N–D stretches of aminoacetonitrile, deuterated, with 3 quanta

In aminoacetonitrile (SMILES N#CCN), with the dihedral C–C–N–(lone pair) near 180°, take 2 N–D bonds that share their N atom (with D in place of H), namely those of the ND₂ group, and no other motion. With Δrᵢ a bond's extension and Morse parameters a = 2.15 Å⁻¹, let xᵢ = aᵢΔrᵢ ∈ ℝ, pᵢ = −i∂/∂xᵢ and yᵢ = 1 − exp(−xᵢ). Masses, angles and B3LYP/def2-SVP force constants, rounded, give in cm⁻¹

H = 44.3(p₁² + p₂²) − 3.22p₁p₂ + 38200(y₁² + y₂²) − 120y₁y₂.

With eigenvalues E₀ ≤ E₁ ≤ … counted by multiplicity, enclose the cluster E₆ to E₉, in which the bonds share 3 quanta. All claims are about this model, not about experiment.

Bounds, including derived ones and the highest Ritz value, are rounded outwards (lower ones down, upper ones up), and the fraction paid for each cross term is rounded up. Percentages come from the printed numbers.

Uncoupled, the Morse levels are 2601.738(v + ½) − 44.3(v + ½)². In products of those states the cluster's diagonal energies are 9853.0 for |30⟩, |03⟩; 10029.9 for |21⟩, |12⟩. Moving one quantum gives elements such as ⟨30|H|21⟩ = −76.7 and ⟨21|H|12⟩ = −88.7; for harmonic bonds 1 and 2 with a single quantum it would be −1.61·29.36 − 60/29.36 = −49.3, where 29.36 is √(38200/44.3). The eigenvalues of this block are the usual local-mode estimate, and are not bounds.

To count levels, pay for each cross term out of its two squares (2|ab| ≤ a² + b²). That leaves 0.963 of the pᵢ² terms and 0.998 of the yᵢ² terms, so H is at least a sum of Morse oscillators with levels 2550.598(v + ½) − 42.6609(v + ½)². It gives E₆ ≥ 9669.1, which is 136 too low. But it has just 10 states with at most 3 quanta, and the lowest of the others, |04⟩, proves E₁₀ ≥ 11878.4.

That is 1740 above the highest Ritz value in those 10 products, 10138.46, so Temple's inequality, with that Ritz vector's variance, gives E₉ ≥ 10132.66. For the other levels it would divide by spacings inside the cluster. Lehmann's method needs only the outer gap: if (H − λ)(H − 11878.4) is negative on a j-dimensional space, then E_(10−j) > λ. The table gives the distance between Lehmann's and Ritz's bounds before rounding (but with their floating-point margins), for three levels and for the widest in the cluster, which is also given relative to the cluster's spread of 331.

quanta in the basis | functions | E₀ | E₆ | E₉ | widest | widest/spread | time
≤ 3 | 10 | 0.00082 | 4.0 | 5.8 | 6.0 | 1.8% | 20 ms
≤ 5 | 21 | 5.1×10⁻⁶ | 0.71 | 0.25 | 0.71 | 0.21% | 20 ms
≤ 7 | 36 | 1.7×10⁻⁷ | 0.0076 | 0.0042 | 0.0076 | 0.0023% | 30 ms
≤ 9 | 55 | 1.3×10⁻⁷ | 0.00013 | 9.6×10⁻⁵ | 0.00015 | 4.5×10⁻⁵% | 30 ms

The best enclosures are 2579.16858 ≤ E₀ ≤ 2579.16859 and the following. The last column is the Ritz state's weight on products with all quanta in one bond, uncertified.

level | enclosure | block's eigenvalue | which is | weight
E₆ | [9804.75799, 9804.75813] | 9806.20 | too high | 0.74
E₇ | [9832.25769, 9832.25786] | 9833.82 | too high | 0.94
E₈ | [9986.11030, 9986.11045] | 9987.90 | too high | 0.26
E₉ | [10136.2194, 10136.2196] | 10137.76 | too high | 0.06

The same calculation encloses the lower clusters. The lowest 2 levels of a cluster span [93.652, 93.653] with 1 quantum, [59.731, 59.732] with 2 and [27.499, 27.500] with 3. So for these N–D bonds the span provably shrinks from 1 to 3 quanta.

Gaps and ratios use the printed bounds unless stated. Intermediate decimals and uncertified values are each rounded from full precision.